Three bosons on a ring with two barriers

Three bosons (ħ = m = 1) move in the continuum on a ring of circumference 8, with −4 ≤ x ≤ 4, in the potential v(x) = 0.2χ[−1.5, −0.5] + χ[0.5, 1.5], where χ is 1 on its interval and 0 elsewhere. They have the Rydberg-dressed repulsion w(r) = 2/[1 + r⁶] along the chord r = (8/π)|sin(πΔx/8)|. E is the lowest level without flux. What does a flux Φ of half a quantum do?

Bounds, including those on w and one-particle levels, are rounded outwards (lower ones down, upper ones up). Gaps come from the printed numbers.

The lowest one-particle levels are:
Φ | orbital | free wavenumber | energy to first order in v | certified at least
0 | 1 | 0 | 0 + 0.150 | 0.077
0 | 2, 3 | ±(1/4)π | 0.308 + 0.150 ± 0.090 | 0.366, 0.529
0 | 4, 5 | ±(1/2)π | 1.234 + 0.150 ± 0.095 | 1.283, 1.501
½ | 1, 2 | ±(1/8)π | 0.077 + 0.150 ± 0.124 | 0.097, 0.269
Dropping w gives E ≥ 3 × 0.077 = 0.231, and w ≥ w(8/π) ≥ 0.007 for each of three pairs raises that to 0.252.

A preliminary trial state gives E ≤ 1.22. Bazley's inequality w ≥ P[P(w + c)⁻¹P]⁻¹P − c holds for any projection P and shift c > 0. If P keeps the orbital products with energy under the cutoff 1.22 + 3c, all others stay at or above 1.22, and a finite matrix gives the bound. Projected singly, the pairs in the orbitals (1,1,1), even or odd under exchange, would trade means for harmonic means:
pair | number | ⟨w⟩ | 1/⟨1/(w + 0.3)⟩ − 0.3
(1,1) even | 3 | 0.721 | 0.236
First order is about 0.231 + 3 × 0.721 ≈ 2.394. The cutoff 2.12 keeps 17 states and gives 1.071. The best trial state's main configurations in the first eight orbitals have these uncertified weights.
orbitals | energy | in that matrix's lowest state | in the best trial state
(1,1,1) | 3 × 0.077 = 0.231 | 0.5517 | 0.4531
(1,1,3) | 2 × 0.077 + 0.529 = 0.683 | 0.2437 | 0.2370
(1,2,2) | 0.077 + 2 × 0.366 = 0.809 | 0.1341 | 0.1330
(2,3,4) | 0.366 + 0.529 + 1.283 = 2.178 | left out | 0.0355
(3,3,3) | 3 × 0.529 = 1.587 | 0.0187 | 0.0259
(1,1,2) | 2 × 0.077 + 0.366 = 0.520 | 0.0244 | 0.0226
(2,2,5) | 2 × 0.366 + 1.501 = 2.233 | left out | 0.0214
all others | – | 0.0274 | 0.0715

Rayleigh–Ritz gives upper bounds, and gaps are relative to w's effect, 0.979.
c | cutoff | states | lower | upper | gap | time
0.3 | 2.12 | 17 | 1.07 | 1.44 | 38% | 40 ms
1 | 4.22 | 45 | 1.197 | 1.214 | 1.7% | 50 ms
3 | 10.22 | 158 | 1.2066 | 1.2119 | 0.54% | 60 ms
7 | 22.22 | 500 | 1.21006 | 1.21052 | 0.047% | 0.18 s
15 | 46.22 | 1425 | 1.210343 | 1.210387 | 0.0045% | 1.5 s
So 1.210343 ≤ E ≤ 1.210387. The trial state has ⟨Σw⟩ ≈ 0.515 and largest natural occupations 2.200, 0.407, 0.290, 0.061.

The same method encloses the other state.
state | bound without w | main orbitals and weight | lower | upper | minus E
lowest level at Φ = ½ | 0.291 | (1,2,2), 26% | 1.347532 | 1.347571 | [0.137145, 0.137228]
The flux raises the ground state by between 0.137145 and 0.137228.

Other repulsions give:
w | ground state at Φ = 0 | at Φ = ½ | shift
0.2/[1 + r⁶] | [0.42121, 0.42125] | [0.51545, 0.51548] | [0.09420, 0.09427]
0.5/[1 + r⁶] | [0.63026, 0.63037] | [0.75751, 0.75760] | [0.12714, 0.12734]
1/[1 + r⁶] | [0.88104, 0.88129] | [1.02472, 1.02495] | [0.14343, 0.14391]
3/[1 + r⁶] | [1.42507, 1.42564] | [1.55219, 1.55272] | [0.12655, 0.12765]